Magnetization steps of spins 1/2 on a 10-site fragment of the face-centred cubic lattice

All 10 sites have spin s = 1/2. H = Σ J Sᵢ·Sⱼ over 15 bonds:
J = 1 on 1–2, 2–5, 2–6, 2–7, 3–5, 3–8, 4–6, 4–10, 5–7, 5–8, 5–9, 6–7, 6–9, 6–10, 7–9
Bound the lowest energy E(S) of each total spin. With M the total Sᶻ, which M are provably the ground state's in H − hM?

Bounds on E(S) are rounded outwards (lower ones down, upper ones up), and the largest ε is rounded up. Gaps, steps and percentages come from the printed numbers.

The polarized state has E(5) = 15×0.25 = 3.75. A magnon Σ uᵢS⁻ᵢ lowers this by ε if εuᵢ = Σⱼ J sⱼ(uᵢ − uⱼ). Here Σⱼ J sⱼ is 0.5 on {1}, 2 on {2,7}, 1 on {3,4,8,10}, 2.5 on {5,6} and 1.5 on {9}, which leads to ε(ε − 3/2)²(ε² − 3ε + 3/4)(ε⁵ − 9ε⁴ + (117/4)ε³ − (83/2)ε² + (49/2)ε − 75/16) = 0. The largest ε is just under 3.3825. Magnons are bosons whose hard cores and SᶻSᶻ repulsion (J > 0) only raise the energy, so E(5 − k) ≥ 3.75 − 3.3825k, and ε is the saturation field.

For S = 3, split H − (37/27)M into solvable pieces, whose minima add up to a lower bound. S(A) sums the spins on the sites A, and a ⊗ b → c gives the sizes of two spins and of their sum. M′ is a piece's own M:
  (19/27) S₁·S₂ − (19/27)M′ is least at 1/2 ⊗ 1/2 → 0: (19/27)×(−3/4) − (19/27)×0 = −19/36
  (13/27) S₃·S₈ − (13/27)M′ is least at 1/2 ⊗ 1/2 → 0: (13/27)×(−3/4) − (13/27)×0 = −13/36; likewise S₄·S₁₀
  (11/27) S₇·S₉ − (11/27)M′ is least at 1/2 ⊗ 1/2 → 0: (11/27)×(−3/4) − (11/27)×0 = −11/36
  (8/27) S₂·S(1,7) − (4/9)M′ is least at 1/2 ⊗ 1 → 1/2: (8/27)×(−1) − (4/9)×(1/2) = −14/27
  (1/18) S₅·S(3,8,9) − (1/9)M′ is least at 1/2 ⊗ 3/2 → 1: (1/18)×(−5/4) − (1/9)×1 = −13/72; likewise S₆·S(4,9,10)
  (2/27) S₅·S(2,3,8,9) is least at 1/2 ⊗ 2 → 3/2: (2/27)×(−3/2) = −1/9; likewise S₆·S(2,4,9,10)
  (19/54) S₅·S(2,3,7,8,9) is least at 1/2 ⊗ 5/2 → 2: (19/54)×(−7/4) = −133/216; likewise S₆·S(2,4,7,9,10)
  (19/108) S(2,5,7)² is least at spin 1/2: (19/108)×(3/4) = 19/144; likewise S(2,6,7)²
  (7/27) S(3,5,8)² − (7/9)M′ is least at spin 1/2: (7/27)×(3/4) − (7/9)×(1/2) = −7/36; likewise S(4,6,10)²
  (4/27) S(5,7,9)² − (7/27)M′ is least at spin 1/2: (4/27)×(3/4) − (7/27)×(1/2) = −1/54; likewise S(6,7,9)²
  (2/9) S(2,9)·S(5,6) − (2/9)M′ is least at 1 ⊗ 1 → 0: (2/9)×(−2) − (2/9)×0 = −4/9
Bonds in several pieces get their full J: 19/27 + 8/27 = 1 on 1–2; 2×19/54 + 2/9 + 2/27 = 1 on 2–5; 2×19/54 + 8/27 = 1 on 2–7, 5–7; 14/27 + 19/54 + 2/27 + 1/18 = 1 on 3–5; 14/27 + 13/27 = 1 on 3–8; 19/54 + 8/27 + 2/9 + 2/27 + 1/18 = 1 on 5–9; 11/27 + 2×8/27 = 1 on 7–9 (and bonds equivalent by symmetry). The pieces' fields total 19/27 + 4/9 = 31/27 on 1; 19/27 + 4/9 + 2/9 = 37/27 on 2; 7/9 + 13/27 + 1/9 = 37/27 on 3, 4, 8, 10; 7/9 + 7/27 + 2/9 + 1/9 = 37/27 on 5, 6; 4/9 + 11/27 + 2×7/27 = 37/27 on 7; 11/27 + 2×7/27 + 2/9 + 2×1/9 = 37/27 on 9. The field missing on single spins costs at most (2/9)×(1/2) = 1/9. Subtract the squares' s(s+1) terms, 21/8. The sum is −19/36 − 2×13/36 − 11/36 − 14/27 − 2×13/72 − 2×1/9 − 2×133/216 + 2×19/144 − 2×7/36 − 2×1/54 − 4/9 − 1/9 − 21/8 = −781/108, so at M = S, E(S) ≥ −781/108 + (37/27)S.

A moment bound minimizes ⟨H⟩ requiring only ⟨O†O⟩ ≥ 0 for spin polynomials O of a given degree (at degree 3, scalars and vectors on connected sites), and that S² acts as S(S+1) in the moments used. From degree 2 it also uses two facts about a sector's lowest state: ⟨[H, Sᵢ·Sⱼ×Sₖ]⟩ = 0, and ⟨[O, [H, O]]⟩ ≥ 0 for O = Σ c Sᵢ·Sⱼ. At S = 3 the sizes are 19 (<0.1 s), 177 (0.1 s) and 330 (0.3 s) moments. Certified bounds on E(S), with the pieces retuned for each S:
S | multiplets | magnons ≥ | pieces ≥ | degree 1 ≥ | degree 2 ≥ | degree 3 ≥ | trial ≤
4 | 9 | 0.367 | 0.073 | −4.769 | 0.367 | 0.367 | 0.368
3 | 35 | −3.015 | −3.121 | −5.583 | −2.273 | −2.269 | −2.268
2 | 75 | −6.398 | −4.250 | −6.107 | −3.208 | −3.155 | −3.151
1 | 90 | −9.780 | −4.500 | −6.358 | −3.772 | −3.723 | −3.722
0 | 42 | −13.163 | −4.500 | −6.209 | −4.117 | −4.117 | −4.116

Relative to the spectrum's width, about 3.75 + 4.116 = 7.866, the worst gaps to the trial energies are 115% for magnons (at S = 0), 14% for pieces (at S = 2), 65% for degree 1 (at S = 4), 0.72% for degree 2 (at S = 2) and 0.051% for degree 3.

M = S is lowest wherever its trial energy − hS is below the lower bound − hS′ of every other spin S′. That proves these steps below saturation:
  M = 0 between h = 0 and −3.723 + 4.116 = 0.393
  M = 1 between h = −3.722 + 4.117 = 0.395 and −3.155 + 3.722 = 0.567
  M = 2 between h = −3.151 + 3.723 = 0.572 and −2.269 + 3.151 = 0.882
  M = 3 between h = −2.268 + 3.155 = 0.887 and 0.367 + 2.268 = 2.635
  M = 4 between h = 0.368 + 2.269 = 2.637 and 3.75 − 0.368 = 3.382
The widest of these, at 3/5 of the full M, spans 52% of the saturation field.